NH₆¹²⁺ as a centred octahedron: a lower bound from the local energy of a combination of Slater functions

An electron moves around these fixed nuclei, with positions (x, y, z) in bohr:
  1: charge 7 at (0, 0, 0)
  2: charge 1 at (0.4, 0, 0)
  3: charge 1 at (0, 0.4, 0)
  4: charge 1 at (−0.4, 0, 0)
  5: charge 1 at (0, −0.4, 0)
  6: charge 1 at (0, 0, 0.4)
  7: charge 1 at (0, 0, −0.4)
E is the ground-state energy. In atomic units, without the constant repulsion between the nuclei, H = −∇²/2 + V, where V is the sum over the nuclei of −(charge)/(distance from the nucleus). Write Δ for ∇².
A variational calculation with many Gaussians gives E ≈ −39.330 (computed). The task is to prove a lower bound without a basis set.

Terms that are alike share a coefficient, and are written as sums:
  Σ is over all the nuclei
  Σ_B is over nuclei 2, 3, 4, 5, 6 and 7
  Σ_K is over the pairs (1, 2), (1, 3), (1, 4), (1, 5), (1, 6) and (1, 7), 0.40 apart
  Σ_L is over the pairs (2, 3), (2, 5), (2, 6), (2, 7), (3, 4), (3, 6), (3, 7), (4, 5), (4, 6), (4, 7), (5, 6) and (5, 7), 0.57 apart
  Σ_T is over the triples (1, 2, 3), (1, 2, 5), (1, 2, 6), (1, 2, 7), (1, 3, 4), (1, 3, 6), (1, 3, 7), (1, 4, 5), (1, 4, 6), (1, 4, 7), (1, 5, 6) and (1, 5, 7)
Inside a sum, a, b and d are the electron's distances from the first, second and third nucleus. So |∇a| = 1 and Δa = 2/a, and c = ∇a·∇b is the cosine of the angle between the directions to the two nuclei. Also r² = x² + y² + z².

For a positive function P, which may have cusps but no kink across a surface, the local energy of φ = P is
  W = Hφ/φ = V − ΔP/(2P).
For any state ψ, integration by parts gives ⟨ψ|H − W|ψ⟩ = ∫|∇ψ − ψ∇φ/φ|²/2 ≥ 0, so E ≥ inf W (Barta's inequality). If P is a linear combination of fixed functions, W ≥ a given bound is one linear constraint on the coefficients for each point, so the best bound comes from linear programs, and needs no integrals. Only a few constraints are active. Adding a multiple of f to P changes W at the rate ((V − W)f − Δf/2)/P. The sum of these rates, weighted by the active constraints' Lagrange multipliers, is the rate at which the best bound starts to change, so it gives the coefficient's sign. The exception is an f that outgrows P far away, as a negative coefficient would then make P negative. Limits are for ε → 0⁺. Where W diverges, the constraint is that its leading coefficient is not negative, and the rates are those of that coefficient. The rates use the printed coefficients. Multipliers and optimized values are only computed. The multipliers add up to 1, apart from those where W diverges, and negligible ones are left out. “Proved” means that P > 0 and W ≥ the bound were verified for all configurations by interval arithmetic on boxes, with 1/r as a coordinate far away, and with each pole bounded through its coefficient. Proved bounds are rounded down, and the gaps and their percentages come from the bounds and E as printed.

Far away, W tends to −k²/2 if P falls off as exp(−kr), so the bound can only approach E if k ≤ √(−2E) ≈ 8.87. Start with equal orbitals on all the nuclei, P = Σ(exp(−7.8a)). At a nucleus, W has a pole with coefficient 7.8/P minus the charge. For one nucleus of each kind:
  nucleus 1: P ≈ 1.265, coefficient −0.834
  nucleus 2: P ≈ 1.095, coefficient 6.123
A negative pole leaves W unbounded below, so this gives no bound.

Each new term comes from a scan of simple ones, with exponents and constants sized from the variational calculation. Every candidate in turn is added, with all the coefficients roughly optimized, and is set aside if that fails or makes them very large. One of the rest is picked by how close its bound comes to the computed E, with a penalty for a long formula. The other candidates shown are sampled afterwards, favouring those that gain, but leaving out any that beat it or nearly tie. Pairs of the candidates shown are tried too, though some may be skipped. A pair is kept only if it looks clearly better than those tried that include the term picked and have no tiny coefficient. The search also tries dropping a term that it added earlier. These tries are reported only when they are adopted.

Round 1. About 70 candidates are tried for a term βf, including these:
  f = Σ_T((a + b + d) exp(−2.6a − 2.6b − 2.6d)). It outgrows P far away, so β ≥ 0.
  f = Σ_K(ab exp(−3.9a − 3.9b)), Δf = Σ_K((2a/b + 2b/a − 7.8a(2 + c) − 7.8b(2 + c) + 2c + 30.42ab(1 + c)) exp(−3.9a − 3.9b)). It outgrows P far away, so β ≥ 0.
  f = Σ_B(exp(−7.8a)), Δf = Σ_B((60.84 − 15.6/a) exp(−7.8a)).
  f = Σ_L(ab exp(−7.5a − 7.5b)), Δf = Σ_L((2a/b + 2b/a − 15a(2 + c) − 15b(2 + c) + 2c + 112.5ab(1 + c)) exp(−7.5a − 7.5b)).
  f = Σ_K((a + b) exp(−3.9a − 3.9b)), Δf = Σ_K((2/a − 7.8(a + b)/a + 2/b − 7.8(a + b)/b − 15.6(1 + c) + 30.42(1 + c)(a + b)) exp(−3.9a − 3.9b)). It outgrows P far away, so β ≥ 0.
  f = Σ_K(exp(−7.5a − 7.5b)), Δf = Σ_K((−15/a − 15/b + 112.5(1 + c)) exp(−7.5a − 7.5b)).
With all the coefficients optimized again:
  f | best β | bound
  Σ_T((a + b + d) exp(−2.6a − 2.6b − 2.6d)) | no bound
  Σ_K(ab exp(−3.9a − 3.9b)) | no bound
  Σ_B(exp(−7.8a)) | −0.95 | −42.8
  Σ_L(ab exp(−7.5a − 7.5b)) | −32 | −55.9
  Σ_K((a + b) exp(−3.9a − 3.9b)) | no bound
  Σ_K(exp(−7.5a − 7.5b)) | 7.4 | −51.2
Keep Σ_B(exp(−7.8a)), so that P = Σ(exp(−7.8a)) + β Σ_B(exp(−7.8a)).
With β = −0.95, E ≥ −42.8 is proved, which leaves a gap of 3.5 to the computed E.
At the optimum, the active constraint is:
  (1) (0, 0.22, 0), 0.18 from nucleus 3: multiplier 1

Round 2. About 70 candidates are tried for a term γf, including these:
  f = Σ_K(ab exp(−7.5a − 7.5b)), Δf = Σ_K((2a/b + 2b/a − 15a(2 + c) − 15b(2 + c) + 2c + 112.5ab(1 + c)) exp(−7.5a − 7.5b)).
  f = Σ_B(exp(−15a)), Δf = Σ_B((225 − 30/a) exp(−15a)).
  f = Σ_T(exp(−2.6a − 2.6b − 2.6d)).
  f = Σ_L(exp(−3.9a − 3.9b)/(a + b)), Δf = Σ_L((−7.8/(a(a + b)) − 7.8/(b(a + b)) + 30.42(1 + c)/(a + b) − 2/(a(a + b)²) − 2/(b(a + b)²) + 15.6(1 + c)/(a + b)² + 4(1 + c)/(a + b)³) exp(−3.9a − 3.9b)).
  f = Σ_L(exp(−3.9a − 3.9b)), Δf = Σ_L((−7.8/a − 7.8/b + 30.42(1 + c)) exp(−3.9a − 3.9b)).
  f = Σ_K((a − b)² exp(−3.9a − 3.9b)), Δf = Σ_K((4(a − b)/a − 7.8(a − b)²/a − 4(a − b)/b − 7.8(a − b)²/b + 4(1 − c) + 30.42(1 + c)(a − b)²) exp(−3.9a − 3.9b)).
With all the coefficients optimized again:
  f | rate at (1) | best γ | bound
  Σ_K(ab exp(−7.5a − 7.5b)) | 0.52 | 5.9 | −40.1
  Σ_B(exp(−15a)) | −13 | −0.024 | −42.5
  Σ_T(exp(−2.6a − 2.6b − 2.6d)) | 47 | 0.063 | −40.6
  Σ_L(exp(−3.9a − 3.9b)/(a + b)) | 39 | 0.033 | −41.7
  Σ_L(exp(−3.9a − 3.9b)) | 22 | 0.062 | −41.7
  Σ_K((a − b)² exp(−3.9a − 3.9b)) | −4.0 | −0.63 | −40.6
Keep Σ_K(ab exp(−7.5a − 7.5b)), so that P = Σ(exp(−7.8a)) + β Σ_B(exp(−7.8a)) + γ Σ_K(ab exp(−7.5a − 7.5b)).
With γ = 6 and β = −0.96, E ≥ −40.16 is proved, which leaves a gap of 0.83.
At the optimum, the active constraints are:
  (1) (0.29, 0.29, 0.29), 0.42 from nuclei 2, 3 and 6: multiplier 0.65
  (2) (0, 0.164, 0), 0.16 from nucleus 1: multiplier 0.35

Round 3. About 70 candidates are tried for a term δf, including these:
  f = Σ_K(ab exp(−3.9a − 3.9b)). It outgrows P far away, so δ ≥ 0.
  f = Σ_K((a − b) exp(−7.8a)), Δf = Σ_K((2/a − 15.6(a − b)/a − 2/b + 15.6(c − 1) + 60.84(a − b)) exp(−7.8a)).
  f = Σ_B(exp(−7.8a)/(0.5 + a)), Δf = Σ_B((−15.6/(a(0.5 + a)) + 60.84/(0.5 + a) − 2/(a(0.5 + a)²) + 15.6/(0.5 + a)² + 2/(0.5 + a)³) exp(−7.8a)).
  f = Σ_K(exp(−7.5a − 7.5b)).
  f = Σ_K(exp(−3.9a − 3.9b)), Δf = Σ_K((−7.8/a − 7.8/b + 30.42(1 + c)) exp(−3.9a − 3.9b)).
  f = Σ_B(a² exp(−7.8a)), Δf = Σ_B((6 − 46.8a + 60.84a²) exp(−7.8a)). It outgrows P far away, so δ ≥ 0.
With all the coefficients optimized again:
  f | rates at (1), (2) | weighted sum | best δ | bound
  Σ_K(ab exp(−3.9a − 3.9b)) | 18, −1.0 | 11 | 0.016 | −39.96
  Σ_K((a − b) exp(−7.8a)) | 6.2, 13 | 8.6 | 0.015 | −40.03
  Σ_B(exp(−7.8a)/(0.5 + a)) | −17, −33 | −23 | −0.0072 | −39.98
  Σ_K(exp(−7.5a − 7.5b)) | −4.8, 3.7 | −1.8 | −0.013 | −40.12
  Σ_K(exp(−3.9a − 3.9b)) | 20, 4.1 | 14 | 0.017 | −39.89
  Σ_B(a² exp(−7.8a)) | 17, −1.1 | 11 | 0.016 | −39.97
Keep Σ_K(exp(−3.9a − 3.9b)), so that P = Σ(exp(−7.8a)) + β Σ_B(exp(−7.8a)) + γ Σ_K(ab exp(−7.5a − 7.5b)) + δ Σ_K(exp(−3.9a − 3.9b)).
With δ = 0.02, γ = 5.3 and β = −0.9759, E ≥ −39.91 is proved, which leaves a gap of 0.58.
At the optimum, the active constraints are:
  (1) (0, 0.124, 0), 0.12 from nucleus 1: multiplier 0.9
  (2) (0.317, 0, 0), 0.083 from nucleus 2: multiplier 0.1

Round 4. So far k = 7.8. Try other values in P = Σ(exp(−ka)) + β Σ_B(exp(−ka)) + γ Σ_K(ab exp(−7.5a − 7.5b)) + δ Σ_K(exp(−0.5ka − 0.5kb)), optimizing the coefficients for each:
  k = 6.3: −41.33
  k = 7: −40.36
  k = 7.7: −39.91
  k = 7.8: −39.89
  k = 8.3: −40.48
  k = 8.8: set aside (meaning that the optimization failed, or made a coefficient far larger)
So k stays at 7.8.

Round 5. About 70 candidates are tried for a term ηf, including these:
  f = Σ_B(exp(−15a)).
  f = Σ_T(exp(−2.6a − 2.6b − 2.6d)).
  f = exp(−7.8√(0.03 + r²)), Δf = (60.84r²/(0.03 + r²) + 7.8r²/((0.03 + r²)√(0.03 + r²)) − 23.4/√(0.03 + r²)) exp(−7.8√(0.03 + r²)).
  f = Σ_L((a + b)² exp(−3.9a − 3.9b)), Δf = Σ_L((4(a + b)/a − 7.8(a + b)²/a + 4(a + b)/b − 7.8(a + b)²/b + 4(1 + c) − 31.2(1 + c)(a + b) + 30.42(1 + c)(a + b)²) exp(−3.9a − 3.9b)). It outgrows P far away, so η ≥ 0.
  f = Σ_B(a exp(−7.8a)), Δf = Σ_B((2/a − 31.2 + 60.84a) exp(−7.8a)). It outgrows P far away, so η ≥ 0.
With all the coefficients optimized again:
  f | rates at (1), (2) | weighted sum | best η | bound
  Σ_B(exp(−15a)) | −5.3, 150 | 10 | 0.020 | −39.74
  Σ_T(exp(−2.6a − 2.6b − 2.6d)) | −20, 100 | −8 | −0.018 | −39.80
  exp(−7.8√(0.03 + r²)) | 3.0, −1.4 | 2.6 | 0.19 | −39.59
  Σ_L((a + b)² exp(−3.9a − 3.9b)) | −18, 7.1 | −15 | no gain (meaning under about 1% of what is left to gain)
  Σ_B(a exp(−7.8a)) | −6.6, 0.63 | −5.9 | no gain
Keep exp(−7.8√(0.03 + r²)), so that P = Σ(exp(−7.8a)) + β Σ_B(exp(−7.8a)) + γ Σ_K(ab exp(−7.5a − 7.5b)) + δ Σ_K(exp(−3.9a − 3.9b)) + η exp(−7.8√(0.03 + r²)).
With η = 0.2, δ = 0.08, γ = 0.54 and β = −0.9968, E ≥ −39.59 is proved, which leaves a gap of 0.26.
At the optimum, the active constraints are:
  (1) (0.15, 0.04, 0.14), 0.21 from nucleus 1: multiplier 0.67
  (2) (0.001, 0.214, 0.005), 0.19 from nucleus 3: multiplier 0.18
  (3) (0.03, 0.03, 0.02), 0.047 from nucleus 1: multiplier 0.15
  (4) (ε, 0, 0.4), on nucleus 6: the coefficient of 1/ε in W, multiplier 0.23

Round 6. The term Σ_K(ab exp(−7.5a − 7.5b)) now adds little, as the others alone can reach −39.593.
Drop it, so that P = Σ(exp(−7.8a)) + β Σ_B(exp(−7.8a)) + δ Σ_K(exp(−3.9a − 3.9b)) + η exp(−7.8√(0.03 + r²)).
With η = 0.22, δ = 0.0876 and β = −0.9989, E ≥ −39.6 is proved, which leaves a gap of 0.27.
At the optimum, the active constraints are:
  (1) (0, 0.15, 0.16), 0.22 from nucleus 1: multiplier 0.87
  (2) (0.02, 0.03, 0.02), 0.041 from nucleus 1: multiplier 0.13
  (3) (ε, 0, 0.4), on nucleus 6: the coefficient of 1/ε in W, multiplier 0.23

Round 7. About 60 candidates are tried for a term γf, including these:
  f = Σ_K((a² − b²) exp(−20a)), Δf = Σ_K((−120a + 40b²/a + 400a² − 400b² + 80bc) exp(−20a)).
  f = Σ_B(a³ exp(−7.8a)), Δf = Σ_B((12a − 62.4a² + 60.84a³) exp(−7.8a)). It outgrows P far away, so γ ≥ 0.
  f = Σ_B(a² exp(−7.8a)). It outgrows P far away, so γ ≥ 0.
  f = Σ_L((a − b) exp(−7.8a) + (b − a) exp(−7.8b)), Δf = Σ_L((2/a − 15.6(a − b)/a − 2/b + 15.6(c − 1) + 60.84(a − b)) exp(−7.8a) + (−2/a + 2/b − 15.6(b − a)/b + 15.6(c − 1) + 60.84(b − a)) exp(−7.8b)).
With all the coefficients optimized again:
  f | rates at (1), (2), (3) | weighted sum | best γ | bound
  Σ_K((a² − b²) exp(−20a)) | 5.5, −67, 0.0040 | −3.9 | −0.0064 | −39.584
  Σ_B(a³ exp(−7.8a)) | −0.0064, −2.6, −0.12 | −0.37 | no gain
  Σ_B(a² exp(−7.8a)) | 0.32, −6.6, −0.21 | −0.63 | no gain
  Σ_L((a − b) exp(−7.8a) + (b − a) exp(−7.8b)) | 40, 10, −240 | −19 | −0.011 | −39.507
Keep Σ_L((a − b) exp(−7.8a) + (b − a) exp(−7.8b)), so that P = Σ(exp(−7.8a)) + β Σ_B(exp(−7.8a)) + δ Σ_K(exp(−3.9a − 3.9b)) + η exp(−7.8√(0.03 + r²)) + γ Σ_L((a − b) exp(−7.8a) + (b − a) exp(−7.8b)).
With γ = −0.01, η = 0.17, δ = 0.119 and β = −1.0264, E ≥ −39.513 is proved, which leaves a gap of 0.18.

In all, P = Σ(exp(−7.8a)) − 1.0264 Σ_B(exp(−7.8a)) + 0.119 Σ_K(exp(−3.9a − 3.9b)) + 0.17 exp(−7.8√(0.03 + r²)) − 0.01 Σ_L((a − b) exp(−7.8a) + (b − a) exp(−7.8b))
gives E ≥ −39.513. The gap is 0.47% of the binding energy, −E.